Bounds on the spin states of a square-planar d⁵ complex

The cluster has seven orbitals and nine electrons, with model parameters in eV:
- ion A: orbitals xz, yz, xy, z² and x²−y² at ε = −22.6, with x²−y² raised by 1.5; U = 6, J = 0.8
- ligand L: orbitals z² and x²−y² at ε = 0; no interaction
Each atom has Σ εᵢnᵢ + U Σ nᵢ↑nᵢ↓, plus Kanamori's (U − 5J/2)nᵢnⱼ − 2J Sᵢ·Sⱼ + J(c†ᵢ↑c†ᵢ↓cⱼ↓cⱼ↑ + h.c.) for each pair of its orbitals. The hopping −t Σσ (c†ᵢσ cⱼσ + h.c.) has t = 0.8 for A(z²)–L(z²); t = 1.36 for A(x²−y²)–L(x²−y²). Ligand orbitals are named after the d orbitals whose symmetry they share.

E(S) is this finite model's lowest energy with total spin S, measured from −75.5 eV, the rounded minimum without hopping. Which spin is lowest, and how much of the Hilbert space does a proof need?

Bounds are rounded outwards (lower ones down, upper ones up, after a tiny safety margin that can shift even round values). Unless stated otherwise, differences and percentages come from the printed numbers, and those marked ≤ are rounded up.

Write n(s) for an atom with n electrons and spin s. The atomic multiplets used below are
- A: 5(5/2) at −75.5; 5(3/2) at −72.4; 5(1/2) at −70; 6(2) at −74.5 and −73; 6(1) at −72.311 and −71.3; 6(0) at −70.711 and −69.7; 7(3/2) at −69.9 and −68.4; 7(1/2) at −68.585 and −67.5
- L: 0 for any filling

Sort the states of spin S into classes by the multiplet on each atom. If a state's parts have lengths xₖ, then ⟨H⟩ ≥ Σ fₖxₖ² − 2Σ τₖₗxₖxₗ, where fₖ is class k's atomic energy and τₖₗ, for l < k, is the norm of the hopping between two classes. So this comparison matrix's lowest eigenvalue bounds E(S) from below. H also conserves the parity of the electron count in each of {A(z²), L(z²)}, {A(x²−y²), L(x²−y²)}, A(xz), A(yz) and A(xy), so each parity sector can have its own matrix, and E(S) is at least the least of their bounds. Numerically a lowest state lies in (even, even, even, even, odd) for S = 1/2, (odd, even, even, odd, odd) for S = 3/2 and (odd, odd, odd, odd, odd) for S = 5/2. There the matrix has 25 classes for S = 1/2, 12 classes for S = 3/2 and four classes for S = 5/2, of which the table lists the main ones.

class | A L | f | τ to earlier rows, S = 1/2 | τ to earlier rows, S = 3/2 | τ to earlier rows, S = 5/2 | x² at the bound, S = 5/2 | true weight
1 | 5(5/2) 4(0) | 0 | no such state | no such state | – | 0.696 | 0.696
2 | 6(2) 3(1/2) | 1 | no such state | – | 0.800 to 1 | 0.169 | 0.169
3 | 6(2) 3(1/2) | 2.5 | no such state | no such state | 1.36 to 1 | 0.124 | 0.124
4 | 5(3/2) 4(0) | 3.1 | no such state | 1.48 to 2 | no such state | – | –
5 | 6(1) 3(1/2) | 3.189 | – | 0.785 to 4 | no such state | – | –
6 | 6(1) 3(1/2) | 4.2 | – | 1.14 to 4 | no such state | – | –
7 | 6(0) 3(1/2) | 4.789 | – | no such state | no such state | – | –
8 | 5(1/2) 4(0) | 5.5 | 0.785 to 5, 1.62 to 6, 0.453 to 7 | no such state | no such state | – | –
9 | 7(3/2) 2(1) | 5.6 | 1.51 to 5, 0.754 to 6 | 0.490 to 2, 1.20 to 5, 0.632 to 6 | no such state | – | –
10 | 6(0) 3(1/2) | 5.8 | 0.933 to 8 | no such state | no such state | – | –
11 | 7(1/2) 2(0) | 6.915 | 0.967 to 5, 0.558 to 7 | no such state | no such state | – | –
12 | 7(3/2) 2(0) | 7.1 | no such state | 1.52 to 2, 0.150 to 5, 1.18 to 6 | no such state | – | –
13 | 7(1/2) 2(0) | 8 | 0.927 to 5, 0.462 to 6, 0.927 to 7, 0.462 to 10 | no such state | no such state | – | –
14 | 7(1/2) 2(1) | 8 | 0.535 to 5, 0.267 to 6, 1.61 to 7, 0.800 to 10 | 1.07 to 5, 0.800 to 6 | no such state | – | –
the rest | … | … | … | … | … | 0.011 | 0.011

With their entries unrounded, the whole matrices' lowest eigenvalues are at least 1.2156, −0.4367 and −0.9671. Next, keep all states below a cut in f. Alone they give an upper bound. Keeping their coupling to the rest, whose own block is replaced by floors from its comparison matrix, gives a lower bound. For S = 5/2 the cuts keep 1, 11, 17, 21 and 21 of 21 states. The last row is a verified diagonalization, and the others took 1.4 s in all.

method | E(1/2) | E(3/2) | E(5/2)
classes by charge alone | ≥ 0.577 | ≥ −0.961 | ≥ −1.291
classes by multiplet | ≥ 0.345 | ≥ −1.116 | ≥ −0.985
classes by multiplet and parity | ≥ 1.215 | ≥ −0.437 | ≥ −0.968
cut at 1 eV | ≥ 1.215 | ≥ −0.437 | [−0.968, 0.001]
cut at 3 eV | ≥ 1.215 | [−0.437, 1.001] | [−0.968, −0.885]
cut at 6 eV | [1.215, 1.971] | [−0.366, −0.033] | [−0.968, −0.885]
cut at 10 eV | [1.407, 1.551] | [−0.361, −0.347] | [−0.968, −0.967]
cut at 16 eV | [1.454, 1.459] | [−0.361, −0.360] | [−0.968, −0.967]
all states | [1.4547, 1.4548] | [−0.3605, −0.3604] | [−0.9671, −0.9670]

For S = 5/2 the multiplet bound in the sector shown is tight to 10⁻⁶ eV before rounding. Finer classes needn't help: for S = 1/2 and 3/2, splitting the charge classes by multiplet lowers the bound. The ground state is a sextet, and the quartet is 606.5 to 606.7 meV higher. Given its upper bound, the rows down to classes by charge alone already exclude the other spins shown.

With every hopping scaled, the bound by multiplet and parity and a numerical eigenvector give these brackets.

factor | E(1/2) | E(3/2) | E(5/2) | width/|E(5/2)|
0.25 | [3.0724, 3.0751] | [0.90163, 0.90221] | [−0.08283, −0.08282] | ≤0.02%
0.5 | [2.689, 2.725] | [0.6119, 0.6200] | [−0.30141, −0.30140] | ≤0.01%
1.5 | [−0.709, −0.169] | [−1.864, −1.656] | [−1.78585, −1.78584] | ≤0.01%
2 | [−2.829, −1.942] | [−3.473, −3.105] | [−2.68339, −2.68338] | ≤0.01%